Error bounds on the C6–N1 π bond order in 2-thiouracil

2-Thiouracil, C₄H₄N₂OS, is the planar ring NH–C(S)–NH–C(O)–CH–CH, numbered 1 to 6 in that order, with S7 on C2 and O8 on C4. The ring atoms lie on a circle in the yz plane, with z pointing from its centre to N1 and numbers increasing from +z towards +y, and outside bonds are radial. It has N1–C2 = 1.37, C2–N3 = 1.37, N3–C4 = 1.40, C4–C5 = 1.47, C5–C6 = 1.36, C6–N1 = 1.37, C2–S7 = 1.67, C4–O8 = 1.22, N–H = 1.01 and C–H = 1.09 Å. Ĥ is the Coulomb Hamiltonian of 10 π electrons (56 more are frozen) in 8 orbitals: π₁² π₂² π₃² π₄² π₅² of Hartree–Fock (RHF) in cc-pVDZ, and the 3 virtual π combinations closest to the STO-3G space. Its rounded integrals define a finite-basis problem, not the continuum one. Energies are in mEh, with totals counted from E(RHF) = −735.139 Eh. The Fock levels are π₁ −659, π₂ −567 (33% on N1), π₃ −495 (32% on N3), π₄ −388, π₅ −329 (63% on S7), π₆ 166 (31% on C6), π₇ 187 (33% on C2) and π₈ 368 (31% on C4). Percentages are uncertified weights of orbitals on atoms and, below, of vectors in excitations i → a of the RHF determinant (only the largest are listed).

ψ is the lowest of 1176 ¹A′ states (in Cs), and A is the C6–N1 π bond order, ½(u†v + v†u) summed over spin, for their atomic p_x orbitals u and v. Operators are projected on these states. Atomic orbitals are the valence STO-3G functions, projected on the active orbitals and Löwdin-orthogonalized. Enclose ⟨A⟩ in ψ from the means E, a and standard deviations σ, Δ of Ĥ, A in trial states φ: the normalized Møller–Plesset wavefunctions through a given order. A sharp floor under the second level may be used. Bounds are rounded outwards. Widths are taken from the printed bounds; other table entries, intermediate steps and diagnostics use unrounded values.

As an exception, ratios quoted in the text come from the printed numbers. Bounds on sin θ are rounded up, and the worst-case cos θ down.

The one-electron matrix of A has the rounded eigenvalues −0.5, 0 (×6), 0.5. Filling the unrounded ones from either end with 5 pairs gives A₋ = −1 ≤ A ≤ A₊ = 1. Shell by shell, RHF gives 2×0.1457 (π₁) + 2×0.1406 (π₂) + 2×0.0783 (π₃) − 2×0.1078 (π₄) − 2×0.0541 (π₅) ≈ 0.405. The determinant's Δ² = 2×0.158² (π₂ → π₆) + 2×0.137² (π₁ → π₆) + 2×0.106² (π₄ → π₇) + 2×0.0991² (π₅ → π₆) + 2×0.0977² (π₄ → π₈) + 2×0.0873² (π₂ → π₈) + … ≈ 0.476², and its σ² = 235² is 6.6% π₃ π₄ → π₆ π₈, 5.2% π₁ π₂ → π₇ π₈ and 4.5% π₂² → π₇². The second ¹A′ level (55% π₅ → π₆), rounded down, is β = 211. A verified Cholesky factorization of Ĥ − β plus a rank-one term proves that only ψ lies below it (this step needs the whole matrix, and is not timed below).

Write ψ = φ cos θ + χ sin θ, with χ ⊥ φ. Any admixture of levels above β adds to the spread of φ's energy, so (Temple, Eckart) tan θ ≤ σ/(β − E), which for order 1 is 92.01/(211 + 50.8): at worst, sin θ = 0.3316 and cos θ = 0.9434. If B ⪰ 0 has mean b in φ, Cauchy–Schwarz gives ⟨B⟩ ≥ ⟨ψ|B|φ⟩²/b ≥ (b cos θ − Δ sin θ)²/b for a positive bracket (Weinhold). Here a = 0.402 and Δ = 0.4707. For B = A + 1 the bracket is 1.402×0.9434 − 0.4707×0.3316 = 1.167, so ⟨A⟩ ≥ −1 + 1.167²/1.402 ≈ −0.03. For B = 1 − A the bracket is 0.598×0.9434 − 0.4707×0.3316 = 0.408, so ⟨A⟩ ≤ 1 − 0.408²/0.598 ≈ 0.73.

The same steps for each trial state, with the milliseconds taken to find it, give:
φ | dimension | ms | E | σ | a | Δ | sin θ ≤ | lower | upper
RHF | 1 | <0.1 | 0.0 | 235 | 0.405 | 0.476 | 0.745 | −0.76 | A₊
order 1 | 136 | 2 | −50.8 | 92.0 | 0.402 | 0.471 | 0.332 | −0.03 | 0.73
order 2 | 901 | 3 | −59.1 | 44.3 | 0.397 | 0.470 | 0.162 | 0.21 | 0.56
order 3 | 1176 | 4 | −61.0 | 22.6 | 0.393 | 0.470 | 0.0830 | 0.30 | 0.48
order 4 | 1176 | 6 | −61.5 | 11.7 | 0.390 | 0.470 | 0.0429 | 0.347 | 0.431
order 6 | 1176 | 9 | −61.6 | 2.99 | 0.387 | 0.470 | 0.0110 | 0.376 | 0.398
order 8 | 1176 | 12 | −61.6 | 0.708 | 0.3864 | 0.470 | 0.00260 | 0.3839 | 0.3889

The RHF value, 0.405404, is first excluded by order 6, and order 8 proves that correlation in this space lowers ⟨A⟩ by 0.0165 to 0.0216. The width at order 8 is 26% of 0.0191, the distance from RHF's 0.4054 to the uncertified true 0.3863.

Diagonalization (uncertified) gives E₀ = −61.62 and ⟨A⟩ = 0.38633, and locates the slack. For some of the trial states, the table compares the bound on sin θ that an exact E₀ would allow with the true value, and then shows what the error χ is made of and how much it changes ⟨A⟩:
φ | E − E₀ | Eckart's √((E − E₀)/(β − E₀)) | true sin θ | χ | unsigned cosine of χ and (A − a)φ | linear term, sin 2θ ⟨χ, Aφ⟩ | ⟨A⟩ − a
order 1 | 11 | 0.20 | 0.13 | 60% doubles | 0.11 | −0.014 | −0.015
order 2 | 2.5 | 0.096 | 0.063 | 45% doubles | 0.17 | −0.010 | −0.011
order 3 | 0.60 | 0.048 | 0.031 | 38% doubles | 0.21 | −0.0061 | −0.0062
order 4 | 0.15 | 0.024 | 0.015 | 35% doubles | 0.23 | −0.0032 | −0.0033
order 6 | 0.0086 | 0.0057 | 0.0034 | 35% doubles | 0.22 | −0.00072 | −0.00072

At order 2, the bound on sin θ is 2.6 times the truth: it allows for an error only 273 above E₀, while the root-mean-square excitation is 699.

With order 8's sin θ ≤ 0.00260, the same quantity at some other places is bounded too:
place | range | RHF | a | Δ | lower | upper
N1–C2 | [−1, 1] | 0.4797 | 0.4776 | 0.467 | 0.4751 | 0.4801
C2–N3 | [−1, 1] | 0.4983 | 0.4861 | 0.464 | 0.4836 | 0.4885
N3–C4 | [−1, 1] | 0.3999 | 0.3910 | 0.483 | 0.3884 | 0.3935
C4–C5 | [−1, 1] | 0.3315 | 0.3083 | 0.492 | 0.3057 | 0.3109
C5–C6 | [−1, 1] | 0.8673 | 0.8245 | 0.386 | 0.8224 | 0.8265
C2–S7 | [−1, 1] | 0.6679 | 0.6564 | 0.406 | 0.6542 | 0.6585
C4–O8 | [−1, 1] | 0.8048 | 0.7876 | 0.378 | 0.7856 | 0.7896

This proves the order C4–C5 < {C6–N1, N3–C4} < N1–C2 < C2–N3 < C2–S7 < C4–O8 < C5–C6.